Building the Kantorovich potential of three electrons on 8 sites of a honeycomb lattice

A finite lattice model has three electrons, at most two per site. Along two unit vectors at 60°, the sites are A (3,0), B (4,0), C (2,1), D (4,1), E (5,1), F (2,2), G (0,3), H (1,3):

     A B
    C   D E
     F
  G H

The gate-screened pair energy 200(1/r − 1/√(r² + 9)) is rounded to w = 137, 58, 45, 26, 20, 14, 13, 8 at squared distances r² = 1, 3, 4, 7, 9, 12, 13, 19. A pair on one site has w = 210. The mean occupations are ρ = A 0.9, B 0.8, C 0.3, D 0.4, E 0.2, F 0.2, G 0.1, H 0.1. A plan is a mixture of configurations (lists of occupied sites) with these means, and V is the least mean repulsion of any plan. No quantum state with these occupations has less.

The pair energies are
    A   B   C   D   E   F   G   H
A 210 137 137  58  26  58  20  26
B     210  58 137  58  45  13  20
C         210  45  20 137  45  58
D             210 137  58  14  26
E                 210  26   8  14
F                     210  58 137
G                         210 137
H                             210

Given any potential u on the sites, call a configuration's repulsion minus its sum of u its net energy. If c is the lowest of the 112 net energies, averaging gives V ≥ c + Σ u_i ρ_i. Start from the Hartree potential Σ_j w_ij ρ_j, rounded: u = A 384, B 387, C 292, D 302, E 180, F 219, G 95, H 132. The lowest is ABF, with c = 240 − 384 − 387 − 219 = −750, so V ≥ −750 + 966.1 = 216.1.

If every lowest configuration has at most k electrons in a set S, but ρ(S) > k, raising u on S by δ gains δ(ρ(S) − k), until a fuller configuration ties. Each step scans many sets for an S with a large gain. It lists the configurations that are lowest, then one that ties with them soonest and its present net energy. A site written twice counts double, and is raised by 2δ.
1. S = EGH has ρ = 0.4 but gets none from ABF. ABE has 1 there, at 221 − 384 − 387 − 180 = −730, so δ = 20. Now u = (384, 387, 292, 302, 200, 219, 115, 152), c = −750, V ≥ 224.1.
2. S = DGH has ρ = 0.6 but gets none from ABE, ABF. AAD has 1 there, at 326 − 384 − 384 − 302 = −744, so δ = 6. Now u = (384, 387, 292, 308, 200, 219, 121, 158), c = −750, V ≥ 227.7.
3. S = G has ρ = 0.1 but gets none from AAD, ABE, ABF. ABG has 1 there, at 170 − 384 − 387 − 121 = −722, so δ = 28. Now u = (384, 387, 292, 308, 200, 219, 149, 158), c = −750, V ≥ 230.5.
4. S = CH has ρ = 0.4 but gets none from AAD, ABE, ABF, ABG. BCD has 1 there, at 240 − 387 − 292 − 308 = −747, so δ = 3. Now u = (384, 387, 295, 308, 200, 219, 149, 161), c = −750, V ≥ 231.7.
5. S = H has ρ = 0.1 but gets none from AAD, ABE, ABF, ABG, BCD. ABH has 1 there, at 183 − 384 − 387 − 161 = −749, so δ = 1. Now u = (384, 387, 295, 308, 200, 219, 149, 162), c = −750, V ≥ 231.8.
6. S = ACCEFGH has ρ = 2.1 but gets 2 from AAD, ABE, ABF, ABG, ABH, BCD. ACD has 3 there, at 240 − 384 − 295 − 308 = −747, so δ = 3. Now u = (387, 387, 301, 308, 203, 222, 152, 165), c = −756, V ≥ 232.1.

The lowest configurations can now be mixed into ρ, and such a plan attains the bound:
probability | configuration | repulsion | sum of u
0.2 | ABE | 137 + 26 + 58 = 221 | 977
0.2 | ABF | 137 + 58 + 45 = 240 | 996
0.2 | BCD | 58 + 137 + 45 = 240 | 996
0.1 | AAD | 210 + 58 + 58 = 326 | 1082
0.1 | ABG | 137 + 20 + 13 = 170 | 926
0.1 | ABH | 137 + 26 + 20 = 183 | 939
0.1 | ACD | 137 + 58 + 45 = 240 | 996
Hence V = 0.2·221 + 0.2·240 + 0.2·240 + 0.1·326 + 0.1·170 + 0.1·183 + 0.1·240 = 232.1, which is 251.41 below the mean field, ½Σ_ij w_ij ρ_i ρ_j = 483.51. Relative to that 251.41, the gap was 6.4% initially, 3.2% after step 1, 0.64% after step 3 and 0.12% after step 5.

Since c doesn't depend on ρ, the same u is a tangent bound for every other density:
charge moved | tangent bound | exact | an optimal plan
0.1 from C to G | 232.1 − 0.1·149 = 217.2 | 217.3 | 0.2 ABE + 0.2 ABF + 0.2 BCD + 0.1 AAD + 0.1 ABG + 0.1 ABH + 0.1 ADG
0.3 from B to F | 232.1 − 0.3·165 = 182.6 | 188.8 | 0.4 ABF + 0.2 ACD + 0.1 ADG + 0.1 ADH + 0.1 AEF + 0.1 BCE
0.4 from A to H | 232.1 − 0.4·222 = 143.3 | 161.1 | 0.4 ADH + 0.2 BBF + 0.2 BCE + 0.1 ABH + 0.1 BCG
0.4 from D to B | 232.1 + 0.4·79 = 263.7 | 274.3 | 0.2 ABE + 0.2 ABF + 0.2 BBC + 0.1 AAB + 0.1 ABC + 0.1 ABG + 0.1 ABH